Quantum bond vibrations in an acyclic C₅H₇⁻ skeleton

In a Su–Schrieffer–Heeger model without Coulomb terms, 6 π electrons in all, each of spin ½, move on 5 carbon atoms, bonded along 1–2–3–4, 3–5. The one-electron matrix h has −t on each of the 4 bonds, and each t is the coordinate of its own untruncated oscillator, with the potential (t − 1)²/κ and the quantum ω. In units of an unstrained bond's hopping, κ = 0.5 and ω = 0.05. Enclose the ground energy E, counted from the free oscillators' zero-point energy.

Bounds are rounded outwards (lower ones down, upper ones up), and both terms of a bond's energy are rounded so as to lower it. The tables' gaps come from the printed numbers.

At t = 1, det(x + h) = x(x⁴ − 4x² + 2). The occupied Hückel levels are −1.848, −0.765, 0, which give −5.226. A Lewis structure that doubles 1–2, 3–5, at t = 1.5, gives E ≤ −2·2.5 = −5.

At any geometry the electrons' energy is at least −tr|X| + μ, with X = h − μ, and tr|X| ≤ tr(A + XA⁻¹X)/2 for every matrix A > 0. That is quadratic in the t's, so H lies above a set of softened harmonic oscillators. For μ = 0 and a diagonal A, each atom adds −A/2. A bond gains −ct², with c the mean of 1/A on its two atoms, and its ground energy is −c/(1 − κc) + (ω/2)(√(1 − κc) − 1).
A = 1.8, as in McClelland's bound, gives E ≥ −5·0.9 − 4(0.7693 + 0.0038) = −7.5924. Better, take A = 1.4 on the three atoms with one bond, 1.9 on the one atom with two bonds and 2.4 on the one atom with three bonds:
one bond of type 1–2: c = 165/266, 1 − κc = 367/532, energy −0.8992 − 0.0043
two bonds of type 1–3: c = 95/168, 1 − κc = 241/336, energy −0.7884 − 0.0039
one bond of type 2–3: c = 215/456, 1 − κc = 697/912, energy −0.617 − 0.0032
So E ≥ −(3·1.4 + 1·1.9 + 1·2.4)/2 − 1·0.9035 − 2·0.7923 − 1·0.6202 = −7.3583.

From above, relaxing the bonds to t = 1 + κp, with p the bond order, moves the levels to −2.40, −1.16, 0, at an elastic cost of 0.946. From the unrounded levels, that determinant gives E ≤ −6.1635, and mixing in states with one phonon and one electron–hole pair gives E ≤ −6.1684 (20 ms). The unrounded levels' HOMO–LUMO gap goes from 0.765 to 1.160. The tables give upper minus lower bound relative to the upper bound's gain over Hückel, here 0.9424. The choice A = |X|, with μ at the Fermi level, makes the inequality exact at one geometry. At the relaxed one its diagonal is 1.39, 1.77, 2.16, 1.18, 1.18. The first two rows are worked above, and each later bound is a separate certificate with a full matrix A.
A | E ≥ | gap
a number | −7.5924 | 151%
by number of bonds | −7.3583 | 126%
|X| with every t ≈ 1.33 | −6.2636 | 10%
|X| at the relaxed geometry | −6.1884 | 2.1%
optimized (70 ms) | −6.1882 | 2.1%

At the relaxed geometry the comparison potential touches the true one and is convex, so for classical nuclei that geometry is the global minimum (to 10⁻⁶ in energy). The optimized A leaves frequencies of 0.64, 0.72, 0.78, 0.87 times ω. Against the determinant it loses 0.0247, 0.55% of that in the potential's minimum and 99.45% in zero-point energy, while the phonon admixture gains 0.0049. Uncertified:
bonds | Hückel p | relaxed t | mean t in the lower bound
1–2 | 0.92 | 1.47 | 1.47
2–3 | 0.38 | 1.16 | 1.16
3–4, 3–5 | 0.65 | 1.33 | 1.33

one change | range of relaxed t | E ≥, relaxed A | E ≥, optimized A | E ≤ | gap
ω = 0.03 | as above | −6.179 | −6.179 | −6.166 | 1.4%
ω = 0.3 | as above | −6.313 | −6.308 | −6.190 | 12%
ω = 0.5 | as above | −6.413 | −6.400 | −6.204 | 20%
ω = 1 | as above | −6.661 | −6.617 | −6.233 | 38%
κ = 0.1 | 1.04 to 1.09 | −5.4180 | −5.4180 | −5.4133 | 2.5%
κ = 0.2 | 1.07 to 1.19 | −5.6100 | −5.6100 | −5.6011 | 2.4%
κ = 0.3 | 1.10 to 1.28 | −5.803 | −5.803 | −5.789 | 2.5%
κ = 1.2 | 1.32 to 2.16 | −7.552 | −7.551 | −7.510 | 1.8%
κ = 1.5 | 1.38 to 2.45 | unstable | −8.141 | −8.091 | 1.7%